Bounds on the pair-binding energy of an eight-site piece of the triangular lattice in the attractive Hubbard model

The sites, with one orbital each, lie on a triangular grid:

   1   2   3
 4   5   6   7
       8

The 13 nearest-neighbour bonds are 1–2–3, 4–5–6–7, 1–4, 1–5, 2–5, 2–6, 3–6, 3–7, 5–8 and 6–8. The Hamiltonian is H = −t Σ hᵢⱼ + U Σ nᵢ↑nᵢ↓, where hᵢⱼ = Σσ (c†ᵢσ cⱼσ + h.c.) hops along a bond. Here t = −1 and U = −8, so energies are in units of |t|.

E(N) is the lowest energy of this finite lattice model with N electrons and any spin. We bound Δ = E(8) + E(6) − 2E(7).

Bounds are rounded outwards (lower ones down, upper ones up). Differences and percentages come from the printed numbers.

The one-electron levels are −2, −1.732, −1.262, −1, 0, 0.660, 1.732 and 3.602, so seven free electrons leave an open shell, with one in the orbital at −1. Site by site, the frontier orbital is (0.50, 0, −0.50, −0.50, 0, 0, 0.50, 0) at −1.

energy | N = 6 | N = 7 | N = 8 | second difference
free electrons | −9.988 | −10.988 | −11.988 | 0.000
least interaction energy | −24 | −24 | −32 | −8
best determinant found (upper bounds) | −26.332 | −28.308 | −34.789 | −4.505
Lanczos vector (upper bounds) | −27.255 | −29.311 | −35.769 | −4.402

The Lanczos vectors have spins 0, 1/2 and 0. To prove Δ < 0, a lower bound on E(7) must exceed the mean of its neighbours' upper bounds, −31.512. For each N we minimize ⟨H⟩ over moments for which ⟨A†B⟩ is a positive semidefinite matrix and ⟨A†(Σnᵢ − N)⟩ = 0, averaging over the symmetry (1↔3, 4↔7, 5↔6), and verify the dual solution in interval arithmetic. For N = 7 every multiplet has a member with total Sᶻ = ½, so that is fixed too. Rung 0 draws A and B from 1, cᵢσ, nᵢ, nᵢ↑nᵢ↓, cᵢ↑cᵢ↓ and the spins Sᵢ, and each later rung adds a family, all together with adjoints, spin-rotated images and i ↔ j.

rung | added | most moments | seconds | E(6) ≥ | E(7) ≥ | E(8) ≥ | Δ ≥ | Δ ≤
0 | – | 214 | 0.1 | −33.988 | −34.988 | −43.988 | −19.354 | 6.952
1 | nᵢ↓cᵢ↑ on the 8 sites | 304 | 0.1 | −28.224 | −30.820 | −36.906 | −6.508 | −1.384
2 | c†ⱼ↓cᵢ↑cᵢ↓ on the 13 bonds | 873 | 0.9 | −28.003 | −30.514 | −36.617 | −5.998 | −1.996
3 | nᵢcⱼ↑ on the 13 bonds | 1726 | 3.7 | −27.449 | −29.924 | −35.998 | −4.825 | −3.176
4 | c†c and cc on all 28 pairs (the D, Q and G conditions) | 2943 | 19 | −27.415 | −29.858 | −35.969 | −4.762 | −3.308
5 | Sᶻᵢcⱼ↑ + S⁻ᵢcⱼ↓ on the 13 bonds | 4103 | 37 | −27.395 | −29.771 | −35.938 | −4.711 | −3.482

Rung 1 is the first to prove Δ < 0, so no chemical potential makes N = 7 the ground state. Moving one electron between two separate copies that hold 7 each lowers their total energy by 3.482 to 4.711. The last brackets on the three energies are 0.140, 0.460 and 0.169 wide, which makes that on Δ 1.229 wide, or 28% of the trial states' |Δ|.

Rung 4 gives these bounds when it is told less about the sector. With only the mean number fixed, it admits an equal mixture of 6 and 8 electrons, so no list of operators could prove Δ < 0.

rung 4 with | E(6) ≥ | E(7) ≥ | E(8) ≥ | Δ ≥ | Δ ≤
no condition on Sᶻ | −27.415 | −31.738 | −35.969 | −4.762 | 0.452
only ⟨Σnᵢ⟩ = N | −27.422 | −31.744 | −35.971 | −4.771 | 0.464

These are some of the last rung's uncertified moments, with the symmetry-averaged trial states' in brackets.

moment | N = 6 | N = 7 | N = 8
⟨n₁⟩ | 0.776 (0.771) | 0.977 (1.107) | 1.218 (1.304)
⟨n₂⟩ | 0.857 (0.856) | 0.955 (1.013) | 0.839 (0.721)
⟨n₄⟩ | 0.338 (0.303) | 0.497 (0.260) | 0.724 (0.675)
⟨n₅⟩ | 1.254 (1.318) | 1.241 (1.439) | 1.353 (1.425)
⟨n₈⟩ | 0.408 (0.361) | 0.615 (0.373) | 0.571 (0.469)
Σ⟨nᵢ↑nᵢ↓⟩ | 2.666 (2.669) | 2.773 (2.733) | 3.586 (3.590)

Around other electron numbers, rung 3 gives:

N | E(N) ≥ | E(N) ≤ | Δ ≥ | trial Δ | Δ ≤
3 | −11.700 | −11.494 | – | – | –
4 | −18.566 | −18.467 | 4.205 | 4.850 | 5.048
5 | −21.029 | −20.590 | −4.835 | −4.542 | −3.664
6 | −27.449 | −27.255 | 3.557 | 4.609 | 4.997
7 | −29.924 | −29.311 | −4.825 | −4.402 | −3.176
8 | −35.998 | −35.769 | 3.266 | 4.548 | 5.006
9 | −38.348 | −37.679 | −4.679 | −4.206 | −2.868
10 | −44.039 | −43.795 | 3.077 | 4.308 | 4.796
11 | −46.165 | −45.603 | – | – | –